Temple and Lehmann bounds for the attractive Hellmann potential in the s wave

In the continuum in three dimensions, H = −½∇² + V(r) in atomic units, with V(r) = −(1 + 10e^(−5r))/r. Bound the lowest level E with ℓ = 0, using N-term polynomials in r times r e^(−10r) or in r² times r e^(−25r²) as reduced radial functions. Errors are relative to the binding energy.

Bounds are rounded outwards (lower ones down, upper ones up), and Temple's parameter ρ is rounded down. Errors and the gap come from the printed numbers; errors marked "under" are worst cases, rounded up.

Temple's bound, E ≥ ⟨H⟩ − σ²/(ρ − ⟨H⟩) with σ² = ⟨H²⟩ − ⟨H⟩², follows from (H − E)(H − ρ) ≥ 0. It needs a ρ above ⟨H⟩ and no higher than the rest of this sector's spectrum. Interval arithmetic shows V ≥ 21.725 − 0.162432/sinh²(2.4r) − 22.44 coth(2.4r). That Eckart potential, a constant plus ½[s(s − 1)α²/sinh²(αr) − bα coth(αr)] with α = 2.4, s = 0.94 and b = 18.7, adds ½[−b²/(2n + 2s)² − α²(n + s)²] to that constant for n nodes. It therefore has its second level at 21.725 + ½[−(18.7/3.88)² − 4.656²] ≈ −0.73, so take ρ = −1. For reference, node counting gives −24.1151674 < E < −24.1151672. The tables give the N-term Ritz upper bound, that state's variance and Temple bound, and Lehmann's lower bound. Brackets give errors from the middle of the node count's interval.

For u = r e^(−10r), Hu/u = 9/r − 50 − 10e^(−5r)/r. ⟨1/r⟩ = 10 and ⟨e^(−5r)/r⟩ = 6.4, so ⟨H⟩ ≈ −24.0000. The square is 81/r² − 900/r + 2500 − 180e^(−5r)/r² + 1000e^(−5r)/r + 100e^(−10r)/r², so ⟨H²⟩ ≈ 16200.00 − 9000.00 + 2500.00 − 28800.00 + 6400.00 + 13333.33 ≈ 633.33 and σ² ≈ 57.33. Temple subtracts 57.33/23.00 ≈ 2.493.
With u normalized and ru added, the matrices of 1, H and H² are S ≈ [[1, 0.15], [0.15, 0.03]], H ≈ [[−24, −3.62], [−3.62, −0.2644]] and G ≈ [[633.333, 149.444], [149.444, 95.5096]]. From the unrounded entries, Ritz's equation is λ² − 13.5467λ − 901.173 ≈ 0. Lehmann's bound, the best Temple bound in the span, is the root below ρ of det(G − ρH − λ(H − ρS)), here λ² − 198.723λ − 5529.77 ≈ 0.
N | Ritz | its σ² | its Temple bound | Lehmann
1 | −24.00 (0.48%) | 57.3 | −26.5 (9.9%) | −26.5 (9.9%)
2 | −24.00 (0.48%) | 62.12 | −26.8 (11%) | −24.75 (2.6%)
3 | −24.1140 (0.0048%) | 1.92 | −24.198 (0.34%) | −24.134 (0.078%)
4 | −24.11468 (0.0020%) | 0.668 | −24.144 (0.12%) | −24.1184 (0.013%)
6 | −24.1151632 (0.000017%) | 0.00986 | −24.11559 (0.0018%) | −24.115203 (0.00015%)
8 | −24.11516724 (under 7×10⁻⁷%) | 0.000207 | −24.1151762 (0.000037%) | −24.11516793 (2.6×10⁻⁶%)
At N = 8 (80 ms), the Ritz state's innermost 1% of probability carries 87% of σ², and its outermost 1% carries 1%. The node count's ρ = −0.4 would take Lehmann's bound to −24.11516787 (under 3×10⁻⁶%).

For u = r e^(−25r²), Hu/u = −1/r + 75 − 1250r² − 10e^(−5r)/r. ⟨1/r⟩ = 10√2/√π ≈ 7.978846, ⟨r²⟩ = 0.03 and ⟨e^(−5r)/r⟩ ≈ 4.482657, so ⟨H⟩ ≈ −15.3054. The square is 1/r² − 150/r + 5625 + 2500r − 187500r² + 1562500r⁴ + 20e^(−5r)/r² − 1500e^(−5r)/r + 25000r e^(−5r) + 100e^(−10r)/r², so ⟨H²⟩ ≈ 100.0 − 1196.8 + 5625.0 + 398.9 − 5625.0 + 2343.8 + 1398.5 − 6724.0 + 1647.4 + 5231.6 ≈ 3199.4 and σ² ≈ 2965.1. Temple subtracts 2965.1/14.305 ≈ 207.3.
Adding r²u gives S ≈ [[1, 0.03], [0.03, 0.0015]], H ≈ [[−15.3054, −0.443556], [−0.443556, 0.0139869]] and G ≈ [[3199.37, 33.8425], [33.8425, 3.11337]]. From the unrounded entries, Ritz's equation is λ² − 29.4035λ − 684.695 ≈ 0. Lehmann's is λ² + 82.0168λ − 22523.6 ≈ 0.
N | Ritz | its σ² | its Temple bound | Lehmann
1 | −15.3 (37%) | 2970 | −223 (825%) | −223 (825%)
2 | −15.3 (37%) | 3020 | −227 (841%) | −197 (717%)
3 | −19.8 (18%) | 3020 | −181 (651%) | −130 (439%)
4 | −20.0 (17%) | 3210 | −189 (684%) | −125 (418%)
6 | −21.5 (11%) | 3330 | −184 (663%) | −103.5 (329%)
8 | −22.2 (7.9%) | 3370 | −182 (655%) | −92.8 (285%)
At N = 8 (1.5 s), the Ritz state's innermost 1% of probability carries 81% of σ², and its outermost 1% carries 1%.

With ρ = −1, the tables give at best −24.11516793 ≤ E ≤ −24.11516724, a gap of 2.9×10⁻⁶%.